Ising model on the hcp lattice, with J₁, J₁′, J₂, J₃ and J₄

The infinite hcp lattice consists of the integer points (x, y, z) with x − y ≡ 0 mod 3 for even z and x − y ≡ 1 mod 3 for odd z, with metric R² = x² + xy + y² + 2z². Each site has a spin σ = ±1, and H = Σ J σᵢσⱼ, counting each pair once, with couplings labelled by symmetry class.

class | R² | example | pairs per site
1 | 3 | (0,0,0) to (1,1,0), Δz = 0 | 3
1′ | 3 | (0,0,0) to (1,0,1), Δz = ±1 | 3
2 | 6 | (0,0,0) to (0,2,1) | 3
3 | 8 | (0,0,0) to (0,0,2) | 1
4 | 9 | (0,0,0) to (2,1,1), Δz = ±1 | 6

Bound the ground-state energy per site, E₀, for (J₁, J₁′, J₂, J₃, J₄) = (5, 4, 1, −1, −1), (3, 1, 1, −1, −1), (4, −1, 1, 1, 2) and (10, −11, −4, 2, 3).

With spatial averages C = ⟨σᵢσⱼ⟩, the energy per site is E = 3J₁C₁ + 3J₁′C₁′ + 3J₂C₂ + J₃C₃ + 6J₄C₄. An inequality that holds in every state of a small cluster can be averaged over all the cluster's symmetry images. That makes it a linear constraint on these moments in any configuration, periodic or not. Below, a, b, c, … are the values on a cluster's sites, in order, and brackets give the classes of their pairs. Each step adds a constraint that the last optimum violates, and minimizes E again. The steps were picked from a wider search, with the final certificate known.

For (5, 4, 1, −1, −1), E = 15C₁ + 12C₁′ + 3C₂ − C₃ − 6C₄. Term by term, E ≥ −37 at the moments (C₁, C₁′, C₂, C₃, C₄) = (−1, −1, −1, 1, 1).
On the equilateral triangle a (0,0,0), b (1,1,0), c (1,0,1) [ab in class 1; ac, bc in 1′], ⟨(a+b+c)²⟩ = 3 + 2C₁ + 4C₁′ ≥ 1, as the sum is odd, so L₁ = 1 + C₁ + 2C₁′ ≥ 0. It was −2 at the last optimum; now linear programming gives E ≥ −25 at (−1, 0, −1, 1, 1).
On the triangle a (0,0,0), b (−1,2,0), c (2,1,1) [ab in 1; ac, bc in 4], (a+b−c)² ≥ 1 gives L₂ = 1 + C₁ − 2C₄ ≥ 0. It was −2; now E ≥ −19 at (−1, 0, −1, 1, 0).
On (0,0,0), (1,1,0), (−1,2,0) [all pairs in class 1], (a+b+c)² ≥ 1 gives L₃ = 1 + 3C₁ ≥ 0. It was −2; now E ≥ −15 at (−1/3, −1/3, −1, 1, 1/3).
On (0,0,0), (1,1,0), (0,2,1) [ab in 1; bc in 1′; ac in 2], (a+b+c)² ≥ 1 gives L₄ = 1 + C₁ + C₁′ + C₂ ≥ 0. It was −2/3; now E ≥ −13 at (−1/3, −1/3, −1/3, 1, 1/3).
On a (0,0,0), b (1,1,0), c (−1,2,0), d (1,0,1), e (0,2,1) [ab, ac, bc, de in 1; ad, bd, be, ce in 1′; ae, cd in 2], ⟨(a+b+c+d+e)²⟩ = 5 + 8C₁ + 8C₁′ + 4C₂ ≥ 1, so L₅ = 1 + 2C₁ + 2C₁′ + C₂ ≥ 0. It was −2/3; now E ≥ −11 at (−1/3, −1/3, 1/3, 1, 1/3).
The certificate is E + 11 = 3L₁ + 3L₂ + L₃ + 3L₅ + (1 − C₃), in which no term is negative. From above, a search of periodic cells suggests σ = −1 only where y + 2z ≡ 0, 1 mod 4 (8-site cell). Per cell 16 of 24, 16 of 24, 8 of 24, 0 of 8 and 16 of 48 pairs are antiparallel, which matches the optimum, so E₀ = −11.
Relative to the ordering energy (a uniformly random configuration’s energy minus this one’s), 11, the gap went 236%, 127%, 73%, 36%, 18%, 0, and dropping one constraint reopens it to 18% (L₁), 36% (L₂), 18% (L₃) or 18% (L₅). For general couplings the multipliers are (3J₁′ − 6J₂)/2 on L₁, −3J₄ on L₂, (2J₁ − J₁′ − 2J₂ + 2J₄)/2 on L₃, 3J₂ on L₅ and −J₃ on (1 − C₃). Varying J₄ alone, the proof holds for −2 ≤ J₄ ≤ 0. Below −2 the structure is beaten by σ = −1 only where 2x − 4y + 7z ≡ 0, 1, 3, 7, 8, 10, 13 mod 14 (14-site cell), with moments (−1/7, −3/7, 1/7, 1, 3/7).

For (3, 1, 1, −1, −1), E = 9C₁ + 3C₁′ + 3C₂ − C₃ − 6C₄. With L₁ to L₅, E ≥ −8 at (−1/3, 1/3, −1, 1, 1/3).
The certificate is E + 8 = 3L₂ + L₃ + (3/2)L₅ + (3/2)(1 + C₂) + (1 − C₃). Take σ = −1 only where x + y + z ≡ 0 mod 2 (4-site cell). Per cell 8 of 12, 4 of 12, 12 of 12, 0 of 4 and 8 of 24 pairs are antiparallel, which matches the optimum, so E₀ = −8.
Relative to the ordering energy, 8, dropping one constraint reopens the gap to 50% (L₂) or 25% (L₃). Dropping just L₅ costs nothing. As C₁′ = 1/3 − (1/3)L₃ + (1/2)L₅ − (1/2)(1 + C₂), any configuration within ε of E₀ has 1/3 − (1/3)ε ≤ C₁′ ≤ 1/3 + (1/3)ε.

For (4, −1, 1, 1, 2), E = 12C₁ − 3C₁′ + 3C₂ + C₃ + 12C₄. With L₁ to L₅, E ≥ −23 at (−1/3, 1, −1, −1, −1).
On the sites of L₂, (a+b+c)² ≥ 1 gives L₆ = 1 + C₁ + 2C₄ ≥ 0. It was −4/3; now E ≥ −15 at (−1/3, 1, −1, −1, −1/3).
On (0,0,0), (1,0,1), (0,0,2) [ab, bc in 1′; ac in 3], (a−b+c)² ≥ 1 gives L₇ = 1 − 2C₁′ + C₃ ≥ 0. It was −2; now E ≥ −13 at (−1/3, 1, −1, 1, −1/3).
On (0,0,0), (2,1,1), (0,2,1) [bc in 1; ac in 2; ab in 4], (a+b+c)² ≥ 1 gives L₈ = 1 + C₁ + C₂ + C₄ ≥ 0. It was −2/3; now E ≥ −11 at (−1/3, 1, −1/3, 1, −1/3).
On the sites of L₁, (a+b−c)² ≥ 1 gives L₉ = 1 + C₁ − 2C₁′ ≥ 0. It was −4/3; now E ≥ −31/3 at (−1/3, 1/3, −1/3, −1/3, −1/3).
On a (1,0,−1), b (2,−1,0), c (0,0,0), d (2,1,1), e (0,2,1) [bc, de in 1; ab, ac in 1′; bd, ce in 2; be, cd in 4; ad, ae in a further class 5, with R² = 11], ⟨(b+c+d+e−a)²⟩ = 5 + 4C₁ − 4C₁′ + 4C₂ + 4C₄ − 4C₅ ≥ 1, so 1 + C₁ − C₁′ + C₂ + C₄ − C₅ ≥ 0. On a (2,−1,0), b (0,0,0), c (2,1,1), d (0,2,1), e (0,0,2) [ab, cd in 1; ac, bd, de in 2; be in 3; ad, bc, ce in 4; ae in 5], ⟨(a+b+c+d+e)²⟩ = 5 + 4C₁ + 6C₂ + 2C₃ + 6C₄ + 2C₅ ≥ 1, so 2 + 2C₁ + 3C₂ + C₃ + 3C₄ + C₅ ≥ 0. Adding these two cancels C₅ and leaves L₁₀ = 3 + 3C₁ − C₁′ + 4C₂ + C₃ + 4C₄ ≥ 0. It was −4/3; now E ≥ −28/3 at (−1/3, 1/3, 0, −1/3, −1/3).
On the sites of L₅, ⟨(a+b+c−d−e)²⟩ = 5 + 8C₁ − 8C₁′ − 4C₂ ≥ 1, so L₁₁ = 1 + 2C₁ − 2C₁′ − C₂ ≥ 0. It was −1/3; now E ≥ −9 at (−1/3, 1/3, −1/3, 1, −1/3).
The certificate is E + 9 = L₃ + 4L₆ + L₁₀ + L₁₁. Take σ = −1 only where y ≡ 0, 1 mod 4 (8-site cell). Per cell 16 of 24, 8 of 24, 16 of 24, 0 of 8 and 32 of 48 pairs are antiparallel, which matches the optimum, so E₀ = −9.
Relative to the ordering energy, 9, the gap went 156%, 67%, 44%, 22%, 15%, 3.7%, 0, and dropping one constraint reopens it to 5.6% (L₃), 59% (L₆), 15% (L₁₀) or 3.7% (L₁₁). For general couplings the multipliers are J₁ + J₁′ − J₄ on L₃, (2J₁′ − 4J₂ + 9J₄)/3 on L₆, (2J₂ − J₁′)/3 on L₁₀, (−4J₁′ − J₂)/3 on L₁₁ and (2J₂ − J₁′ − 3J₃)/3 on (1 − C₃). Varying J₂ alone, the proof holds for 1 ≤ J₂ ≤ 4. Above 4 the structure is beaten by σ = −1 only where x + y + z ≡ 0 mod 2 (4-site cell), with moments (−1/3, 1/3, −1, 1, 1/3).

For (10, −11, −4, 2, 3), E = 30C₁ − 33C₁′ − 12C₂ + 2C₃ + 18C₄. With L₁ to L₁₁, E ≥ −31 at (1, 1, 1, 1, −1).
On a (0,0,0), b (−2,1,0), c (1,1,0), d (−1,2,0), e (0,−1,1), f (1,0,1), g (−1,1,1), k (0,2,1), l (0,0,2), add these lines, whose means follow the arrows:
  5fk + 3(ac + ad + cd + fg + gk) − 2eg → 18C₁
  2ae − gl − 2el − 3(af + ag + cf + ck + dg + dk + fl) → −22C₁′
  2be − 3(ak + cg + df + kl) → −10C₂
  al → C₃
  2(bf + bk + ce + de) → 8C₄
  cl + dl − 2bl → 0, in class 5
Over 2⁹ states the least sum is −13, so L₁₂ = 13 + 18C₁ − 22C₁′ − 10C₂ + C₃ + 8C₄ ≥ 0. It was −8; now E ≥ −711/31 at (3/31, 17/31, −5/31, 3/31, −17/31).
On the triangular bipyramid a (1,0,−1), b (2,−1,0), c (0,0,0), d (1,1,0), e (1,0,1) [bc, bd, cd in 1; ab, ac, ad, be, ce, de in 1′; ae in 3], ⟨(b+c+d−a−e)²⟩ = 5 + 6C₁ − 12C₁′ + 2C₃ ≥ 1, so L₁₃ = 2 + 3C₁ − 6C₁′ + C₃ ≥ 0. It was −28/31; now E ≥ −157/7 at (−1/7, 3/7, −1/7, 1, −3/7).
The certificate is E + 157/7 = (33/7)L₆ + (9/14)L₉ + (9/7)L₁₁ + (15/14)L₁₂ + (13/14)L₁₃. Take σ = −1 only where 2x − 4y + 7z ≡ 0, 1, 2, 3, 6, 11 mod 14 (14-site cell). Per cell 24 of 42, 12 of 42, 24 of 42, 0 of 14 and 60 of 84 pairs are antiparallel, which matches the optimum, so E₀ = −157/7.
Relative to the ordering energy, 157/7, the gap went 38%, 2.3%, 0, and dropping one constraint reopens it to 13% (L₆), 0.76% (L₁₁), 38% (L₁₂) or 2.3% (L₁₃). Dropping just L₉ costs nothing. The simpler choice of σ = −1 only where y ≡ 0, 1 mod 4 (8-site cell) has moments (−1/3, 1/3, −1/3, 1, −1/3), so the certificate's nonzero term is L₁₂ = 4/3, and it lies (15/14)·(4/3) = 10/7 above the lower bound.

The searches whose results were kept took 1 s.